Carrying a lower bound's operators from one geometry to the next: 9 electrons in 6 orbitals of OF at 1.95 Å

OF, with its nuclei 1.95 Å apart along z. We keep 9 electrons in 6 localized ROHF/cc-pVTZ orbitals of the doublet, and freeze the other 8. Filled in the mean field: 1 = s(O), 2 = σ(O–F), 3 = py(F), 4 = px(O). Half filled: 5 = py(O). Empty: 6 = σ*(O–F).

Let a_p and b_p remove an up and a down electron from orbital p, and E_pq = a_p†a_q + b_p†b_q. Then H = Σ h_pq E_pq + ½ Σ (pq|rs) (E_pq E_rs − δ_qr E_ps) is defined by these rounded integrals, with h_pq = h_qp and (pq|rs) = (qp|rs) = (rs|pq). Any others are set to zero. That can drop small repulsion integrals, apart from their mean field, which we add to h. With that and the rounding, this H is only a model of the active space. Energies are in millihartree.
h11 = −5657, h22 = −4550, h33 = −4027, h44 = −5040, h55 = −5099, h66 = −4723, h12 = −171, h16 = −159, h26 = −435, h35 = −51
(11|11) = 818, (11|22) = 456, (11|33) = 258, (11|44) = 789, (11|55) = 801, (11|66) = 595, (22|22) = 603, (22|33) = 597, (22|44) = 445, (22|55) = 450, (22|66) = 572, (33|33) = 904, (33|44) = 259, (33|55) = 263, (33|66) = 505, (44|44) = 825, (44|55) = 755, (44|66) = 571, (55|55) = 855, (55|66) = 579, (66|66) = 618
(12|12) = 52, (14|14) = 160, (15|15) = 163, (16|16) = 98, (23|23) = 28, (24|24) = 15, (25|25) = 15, (26|26) = 253, (35|35) = 4, (36|36) = 20, (45|45) = 42, (46|46) = 27, (56|56) = 28
(11|12) = −11, (11|16) = −22, (11|26) = 233, (11|35) = 24, (22|12) = 29, (22|16) = 49, (22|26) = −84, (22|35) = −10, (33|12) = 14, (33|16) = 44, (33|26) = −258, (33|35) = −39, (44|12) = 7, (44|16) = 5, (44|26) = 214, (44|35) = 22, (55|12) = 7, (55|16) = 6, (55|26) = 218, (55|35) = 26, (66|12) = 17, (66|16) = 30, (66|26) = 29
(12|16) = 70, (12|26) = 5, (13|15) = 7, (14|24) = 7, (14|46) = 10, (15|23) = 5, (15|25) = 7, (15|56) = 11, (16|26) = −12, (23|36) = −23, (23|56) = 4, (24|46) = 20, (25|36) = 2, (25|56) = 20, (26|35) = 26, (34|45) = 2

E₀ is the lowest energy of this finite-basis H for 9 electrons with total spin 1/2. ⟨H⟩ is linear in the moments γ_pq = ⟨E_pq⟩ and Γ(pq|rs) = ⟨E_pq E_rs⟩ − δ_qr γ_ps, the spin-free one- and two-electron reduced density matrices (RDMs). As H is real, we can take the state to be real, with γ_pq = γ_qp and Γ(pq|rs) = Γ(rs|pq) = Γ(qp|sr). Minimizing ⟨H⟩ over all values of the moments that meet a chosen set of necessary conditions is a semidefinite program, and gives a lower bound (the variational 2-RDM method, or bootstrap).

Our operators are the excitations E_pq, the triplet excitations M_pq = √6 b_p†a_q, the singlet pairs S_pq = b_q a_p + b_p a_q, the triplet pairs T_pq = √6 a_q a_p, the hole pairs S† and T†, and c_p = √2 a_p and c†. The square roots only clear fractions. Averaging a state over all directions of its spin leaves γ and Γ unchanged, so we always do so, for trial states too. Then γ and Γ determine the averages of our operators' products. Normal ordering gives
⟨E_pq†E_rs⟩ = δ_pr γ_qs + Γ(qp|rs)
⟨M_pq†M_rs⟩ = 3δ_pr γ_qs − Γ(qp|rs) − 2Γ(qs|rp)
⟨S_pq†S_rs⟩ = Γ(pr|qs) + Γ(ps|qr)
⟨T_pq†T_rs⟩ = Γ(pr|qs) − Γ(ps|qr)
For holes, add 2δ_pq w_rs + 2δ_rs w_pq − δ_ps w_rq − δ_rq w_ps to each Γ(pq|rs), where w = δ − γ.

The N-representability conditions that we impose are:
- Sum rules, two for the number of electrons and one for the total spin: Σ γ_pp = 9, Σ_r Γ(pq|rr) = 8γ_pq and Σ Γ(pq|qp) = −24.
- Box bounds: 0 ≤ γ_pp ≤ 2, 0 ≤ Γ(pp|qq) ≤ 4, and any other γ is within ±1 and Γ within ±2.
- ⟨A†A⟩ ≥ 0 for each single operator A above.
- The square O†O has ⟨O†O⟩ ≥ 0 for every real combination O of the operators in a chosen basis, so that their moment matrix ⟨A†B⟩ is positive semidefinite. It has a block for each type of operator, and the constant 1 counts as type E. Complete blocks give the P (S, T), Q (S†, T†) and G (E, M) conditions.

This H is small enough to diagonalize, so we do that first. To make a trial state, we take the main kets of the exact lowest state, and optimize and round their amplitudes. This trial state, which we don't normalize, gives an upper bound. In its kets, pq creates the singlet pair a_p†b_q† + a_q†b_p†, pp creates a_p†b_p†, and a lone p creates a_p†.
ψ = 50|11 22 33 44 5⟩ − 23|11 33 44 66 5⟩ − 10|11 25 33 44 6⟩ − 3|12 33 44 66 5⟩ − 2|11 22 44 55 3⟩ + 2|11 26 44 55 3⟩ − 2|22 33 44 66 5⟩ − |11 44 55 66 3⟩
Its energy is U ≈ −25604.362, and its correlation energy, counted from its first ket, is 127. The orbitals hold 1.99, 1.61, 2.00, 2.00, 1.00 and 0.40 electrons. By the gap we mean U minus the lower bound, and by a gain or loss a rise or fall of the lower bound. We also solve with complete blocks beforehand, and use that bound and E₀ to judge our progress and decide when to stop.

We start from 73 operators, and add 4 by a quick search that, after each solve, takes the candidate with the highest estimated gain per operator. That gives this basis:
Complete blocks: E, M
Block S†: S11†, S44†, S55†, S66†
The bound is then −25668.7.

At each step we look for single operators or small groups that would rule out the current minimizer, and shortlist them, mainly by cheap estimates that use ψ. We try each candidate by solving again, and keep the one that raises the bound most per operator. Those that we show or work through are picked afterwards: the winner, and a sample that favours large gains and violations. Choices are made before rounding, and ties or very near ties are broken arbitrarily. Gains, losses and computed bounds follow from the rounded gaps, so a very small gain or loss shows as zero. Moments, matrix entries, weights and other diagnostics are each rounded from unrounded values, so they can disagree in the last digits, or show as zero when small. Numbers are computed in floating point unless they are called proved. Proved bounds are rounded outwards, and the windows between them come from the printed numbers, as do percentages. By the minimizer we mean the optimal moments, taken near their analytic centre if they aren't unique.

In tables, O combines the new operators, and perhaps some already in the basis, so that its square has a negative average at the minimizer.

Steps 1 to 5, showing only what we keep:
step | gap | add | O | ⟨O†O⟩ | in ψ | gain
1 | 64.3 | S22† | S22† + 0.6 S66† | −0.65 | 0.066 | 8.6
2 | 55.7 | S26† | S26† + S44† | −0.76 | 0.036 | 8.7
3 | 47.0 | S33† | S33† + S55† | −0.68 | 0 | 3.1
4 | 43.9 | S23†, S36† | S23† − 0.8 S36† | −0.65 | <0.001 | 21.3
5 | 22.62 | T23†, T25†, T36† | T36† + 0.8 T25† + 0.5 T23† | −0.52 | 0.27 | 5.39

With 8 operators added, the gap is 17.23. We stop here, and accept this gap against the 9.37 that complete blocks would leave. We try removing each operator in turn, and drop 29 that add little. We keep these, with a gap of 18.44:
Block E: all but E13, E34, E36, E41, E43, E44, E45, E51, E54 and E63
Block M: M11, M12, M16, M21, M22, M25, M26, M33, M34, M35, M36, M44, M45, M53, M55, M62, M66
Block S†: S11†, S22†, S23†, S26†, S33†, S36†, S44†, S55†, S66†
Block T†: T23†, T25†, T36†

The dual solution is a certificate: it writes ⟨H⟩ as the bound plus nonnegative terms, such as weighted squares. A term's slack is its value in ψ, so the slacks add up to the gap and show where the bound, or ψ, falls short. In a tight certificate, an operator's square can therefore have a large weight only if the operator nearly annihilates ψ. A certificate's split into squares isn't unique, so squares that we quote in different places can come from different splits.

The sum-of-squares certificate for the conditions that we chose, rounded to rational numbers and verified in exact arithmetic, proves E₀ ≥ −25622.81. These are some of its main squares:
weight | operator | slack
335 | E33 − 0.68 E26 + 0.59 E22 − 3.06 + … | 0.9
145 | S11† + 0.28 S55† + 0.28 S44† + 0.25 S26† + … | 0.6
79 | S26† − 0.73 S22† − 0.27 S66† − 0.03 S55† + … | 0.4
12 | M26 − 0.42 M44 + 0.35 M16 − 0.34 M55 + … | 3.8
Since S11† puts an electron into the nearly full s(O), it nearly annihilates ψ, and its square averages to only 0.0049 there.
To see why S22† and S66† go together, note that S22†|11 33 44 66 5⟩ = S66†|11 22 33 44 5⟩. These kets have amplitudes −23 and 50 in ψ, so they cancel in S22† + 0.46 S66†. Its square averages to 0.0045 in ψ, against 0.65 for S22† alone.
Since M16 puts an electron into the nearly full s(O), it nearly annihilates ψ, and its square averages to only 0.024 there.

With the trial state, we have proved −25622.81 ≤ E₀ ≤ −25604.36, a window of 18.45, or 15% of ψ's correlation energy. Our earlier diagonalization gave E₀ ≈ −25605.81, so the lower bound is off by 17.00 and the upper by 1.45.

The next geometry: 9 electrons in 6 orbitals of OF at 1.14 Å. The orbitals are now 1 = s(O), 2 = σ(O–F), 3 = πy(O–F), 4 = px(O), 5 = πy*(O–F), 6 = σ*(O–F). We number each geometry's orbitals to match the last as well as we can, by their names, integrals and mean-field density, and carry each operator over by those numbers. H now has these integrals:
h11 = −5913, h22 = −6911, h33 = −5219, h44 = −5632, h55 = −5504, h66 = −5306, h12 = −377, h16 = −238, h26 = −304, h35 = −340
(11|11) = 862, (11|22) = 558, (11|33) = 409, (11|44) = 770, (11|55) = 734, (11|66) = 625, (22|22) = 1022, (22|33) = 751, (22|44) = 635, (22|55) = 645, (22|66) = 861, (33|33) = 812, (33|44) = 448, (33|55) = 518, (33|66) = 668, (44|44) = 821, (44|55) = 705, (44|66) = 659, (55|55) = 755, (55|66) = 665, (66|66) = 814
(12|12) = 22, (13|13) = 14, (14|14) = 142, (15|15) = 131, (16|16) = 67, (23|23) = 69, (24|24) = 34, (25|25) = 24, (26|26) = 228, (34|34) = 6, (35|35) = 108, (36|36) = 33, (45|45) = 37, (46|46) = 38, (56|56) = 39
(11|12) = −8, (11|16) = −66, (11|26) = 154, (11|35) = 130, (22|12) = 32, (22|16) = 103, (22|26) = −68, (22|35) = −25, (33|12) = 2, (33|16) = 75, (33|26) = −155, (33|35) = −132, (44|12) = 32, (44|16) = 12, (44|26) = 155, (44|35) = 113, (55|12) = 25, (55|16) = 16, (55|26) = 111, (55|35) = 98, (66|12) = 19, (66|16) = 60, (66|26) = −8
(12|16) = 29, (12|26) = 33, (12|35) = 16, (13|15) = 41, (13|23) = 6, (13|25) = 12, (13|36) = 9, (13|56) = 11, (14|24) = 37, (14|46) = 34, (15|23) = 30, (15|25) = 26, (15|36) = 9, (15|56) = 31, (16|26) = −21, (16|35) = −17, (23|25) = 7, (23|36) = −28, (23|56) = 34, (24|46) = 33, (25|36) = 19, (25|56) = 23, (26|35) = 121, (34|45) = 13

As before, we first diagonalize H, solve with complete blocks, and make a trial state:
ψ = 200|11 22 33 44 5⟩ − 15|11 33 44 66 5⟩ − 10|11 22 44 55 3⟩ + 10|11 26 44 55 3⟩ − 5|16 22 44 55 3⟩ − 5|22 33 44 66 5⟩ − 4|11 22 33 66 5⟩ − 4|12 33 44 66 5⟩ − 4|15 22 33 44 6⟩ − 3|11 22 44 66 5⟩ − 2|11 23 44 55 6⟩ + 2|11 33 44 56 2⟩ − 2|11 44 55 66 3⟩
Its energy is U ≈ −30758.162, and its correlation energy, counted from its first ket, is 35. The orbitals hold 2.00, 1.98, 1.99, 2.00, 1.01 and 0.02 electrons.

With the same 56 operators, the bound is −30848.4 and the gap is 90.2. This is what removing some of them would lose, for the last H and for this one:
operator | loss before | loss now
E16 | 13.4 | 28.7
E26 | 170.5 | 133.7
E33 | 414 | 321
M22 | 3.00 | 1.2
M26 | 9.49 | 12.0
M45 | 7.61 | 51.7
T23† | 4.43 | 0.0

Step 1. The gap is 90.2. We try 29 candidates, and show 9.
Terms with most slack, taking at most one from each block: 18(2 + Γ(15|63)) has 36; 18(2 + Γ(13|63)) has 36.
(a) The minimizer has Γ(13|63) = −2 (0.00 in ψ; coefficient 18 in ⟨H⟩, counting every term with this moment), γ33 = 1.98, γ66 = 0.03, Γ(11|33) = 3.93, Γ(13|31) = −1.95, Γ(33|66) = 0.06 and Γ(36|63) = −0.03. For O = M13 − M36,
⟨O†O⟩ = [3γ33 − 2Γ(11|33) − Γ(13|31)] + [3γ66 − 2Γ(33|66) − Γ(36|63)] + 6Γ(13|63) = 0.03 + 0.00 − 12.00 = −11.97, against less than 0.1 in ψ.
Adding M13 would constrain Γ(13|63), whose box-bound term has slack 36. It gains 35.9.
(b) The minimizer has Γ(15|63) = −2 (0.00 in ψ; coefficient 18 in ⟨H⟩), γ55 = 1.04 and Γ(15|51) = −1.02. For O = E15 + E36,
⟨O†O⟩ = [γ55 + Γ(15|51)] + [γ66 + Γ(36|63)] + 2Γ(15|63) = 0.02 + 0.00 − 4.00 = −3.98, against 0.01 in ψ.
Adding E36 would constrain Γ(15|63), whose box-bound term has slack 36. It gains 37.0.
(c) The minimizer has Γ(15|63) = −2 (0.00 in ψ; coefficient 18 in ⟨H⟩). For A = T16† and B = T35†,
⟨A†A⟩ = 6 − 3γ11 − 3γ66 + Γ(11|66) − Γ(16|61) = 0.02
⟨A†B⟩ = Γ(13|65) − Γ(15|63) = 1.83, ⟨B†B⟩ = 6 − 3γ33 − 3γ55 + Γ(33|55) − Γ(35|53) = 0
So O = A − B has ⟨O†O⟩ = −3.6, against less than 0.01 in ψ.
Adding T16† and T35† would constrain Γ(15|63), whose box-bound term has slack 36. They gain 32.4, though neither helps alone.
Gains from other candidates: E13 → 2.4; S16 and S33 → 32.7; S16, S33 and S35 → 69.2; S16 and S35 → 34.7; S12† → 3.5; S16† → 36.8.
We keep E36, which moves an electron from σ*(O–F) to πy(O–F).

Step 2. The gap is 53.2. We try 26 candidates, and show 5.
Terms with most slack: 18(2 + Γ(13|63)) has 36.
(a) The minimizer has Γ(13|63) = −2 (0.00 in ψ; coefficient 18 in ⟨H⟩), γ11 = 1.98, γ33 = 1.98, Γ(13|31) = −1.96 and Γ(36|63) = −0.03. For O = E31 + 0.6 E63,
⟨O†O⟩ = [γ11 + Γ(13|31)] + 0.36[γ33 + Γ(36|63)] + 1.2Γ(13|63) = 0.02 + 0.70 − 2.40 = −1.68, against 0.72 in ψ.
Adding E63 would constrain Γ(13|63), whose box-bound term has slack 36. It gains 34.4.
(b) The minimizer has γ66 = 0.03, Γ(11|33) = 3.93 and Γ(33|66) = 0.06. For O = M13 − M36,
⟨O†O⟩ = [3γ33 − 2Γ(11|33) − Γ(13|31)] + [3γ66 − 2Γ(33|66) − Γ(36|63)] + 6Γ(13|63) = 0.04 + 0.00 − 12.00 = −11.96, against less than 0.1 in ψ.
Adding M13 would constrain Γ(13|63), whose box-bound term has slack 36. It gains 35.8.
Gains from other candidates: E13 → 38.2; S16 and S33 → 32.8; S16† → 36.8.
We keep E13, which moves an electron from πy(O–F) to s(O). The new certificate has E13 in the square of E15 + 0.56 E13 + 0.49 E23 + 0.25 E36 + …, with weight 64, and its cross terms with E13 supply all of the coefficient 18 of Γ(13|63) in ⟨H⟩.

If a square averages to −v at the minimizer, forcing it up to zero should raise the bound by about kv²/2, where k is its stiffness. A new operator often gains more than that, since it allows other squares too. One extra solve gives the stiffness of every square: 1/k = gᵀ(∇²Φ)⁻¹g, where g is the gradient of that average with respect to the independent moments, and Φ = −μ Σ log det is the interior-point solver's barrier, summed over the blocks and scalar inequalities, at the central path's point with μ = gap/200. These estimates can be a poor guide, so we leave them out at steps where box bounds account for much of the gap, and out of a step's table, or its set of worked examples, if that has an estimate far above the gap.

Step 3. The gap is 14.97. We try 26 candidates, and show 8.
(a) The minimizer has Γ(15|25) = −0.093 (0.00 in ψ; coefficient 52 in ⟨H⟩), Γ(15|36) = −0.083 (−0.02 in ψ; coefficient 18 in ⟨H⟩), Γ(25|52) = −1.026 (−0.998 in ψ; coefficient 24 in ⟨H⟩), γ11 = 1.98, γ55 = 1.032, γ66 = 0.031, Γ(15|51) = −1.02, Γ(25|63) = −0.003 and Γ(36|63) = −0.030. For O = E36 + 0.9 E25 + 0.2 E51,
⟨O†O⟩ = [γ66 + Γ(36|63)] + 0.81[γ55 + Γ(25|52)] + 0.04[γ11 + Γ(15|51)] + 1.8Γ(25|63) + 0.4Γ(15|36) + 0.36Γ(15|25) = 0.001 + 0.005 + 0.038 − 0.005 − 0.033 − 0.033 = −0.027, against 0.041 in ψ.
Adding E51 would give the enlarged matrix the lowest eigenvalue −0.022, whose eigenvector's square has stiffness 3400, which suggests a gain of 0.82. It gains 1.73.
(b) The minimizer has γ22 = 1.98, Γ(11|22) = 3.93, Γ(12|21) = −1.96 and Γ(55|55) = 0.07. For O = S12† + S55†,
⟨O†O⟩ = [2 − γ11 − γ22 + Γ(11|22) + Γ(12|21)] + [4 − 4γ55 + 2Γ(55|55)] + 4Γ(15|25) = 0.01 + 0.01 − 0.37 = −0.35, against 0.002 in ψ.
Adding S12† would give eigenvalue −0.18 and stiffness 190, so we expect 3.1. It gains 3.02.
Gains from other candidates: M15, M52 and M63 → 1.18; M61 → 0.93; S35† → 1.38; S56† → 1.11; T13†, T15† and T56† → 1.30; T56† → 0.13.
We keep S12†, which puts a singlet pair into s(O) and σ(O–F). The new certificate has S12† in the square of S44† + 0.46 S55† + 0.36 S12† − 0.19 S22† + …, with weight 71, and its cross terms with S12† supply 47 of the coefficient 52 of Γ(15|25) in ⟨H⟩.

Steps 4 to 7, showing only what we keep:
step | gap | add | O | ⟨O†O⟩ | in ψ | gain
4 | 11.95 | S35† | S35† − 0.7 S33† + 0.7 S44† | −0.056 | 0.0003 | 1.88
5 | 10.07 | S15†, S56† | S23† + 0.9 S15† + 0.2 S56† | −0.042 | 0.0092 | 2.51
6 | 7.56 | S25† | S25† + 0.9 S23† + 0.1 S56† | −0.013 | 0.0078 | 0.80
7 | 6.76 | T13†, T56† | T13† − T23† + 0.1 T56† | −0.035 | 0.0021 | 1.73

With 9 operators added, the gap is 5.03. We stop here, and accept this gap against the 2.391 that complete blocks would leave. We try removing each operator in turn, and drop E24, E42, M25, M34, M36, M45 and T36†, which add little. The gap is then 5.14.

The sum-of-squares certificate for the conditions that we chose, rounded to rational numbers and verified in exact arithmetic, proves E₀ ≥ −30763.30. These are some of its main squares:
weight | operator | slack
707 | E26 − 0.33 E33 + 0.28 E35 + 1.08 + … | 0.4
170 | E16 − 0.56 E35 + 0.54 E22 − 1.73 + … | 0.3
123 | M26 + 0.28 M16 − 0.26 M12 + 0.23 M11 + … | 0.4
84 | E22 + 0.9 E12 + 0.74 E66 − 3.3 + … | 0.2
The sum E22 + E66 counts the electrons in σ(O–F) and σ*(O–F) together, and that number fluctuates much less than its parts: its variance is 0.0077 in ψ, against 0.029 for E22 alone.

With the trial state, we have proved −30763.30 ≤ E₀ ≤ −30758.16, a window of 5.14, or 15% of ψ's correlation energy. Our earlier diagonalization gave E₀ ≈ −30758.51, so the lower bound is off by 4.79 and the upper by 0.35.

Here is a summary, with the gap that each H has if we give it the final basis, or complete blocks:
distance in Å | gap at first | added | dropped | kept | gap then | with the final basis | with complete blocks
1.95 | 64.3 | 8 | 29 | 56 | 18.44 | 22.60 | 9.37
1.14 | 90.2 | 9 | 7 | 58 | 5.14 | 5.14 | 2.391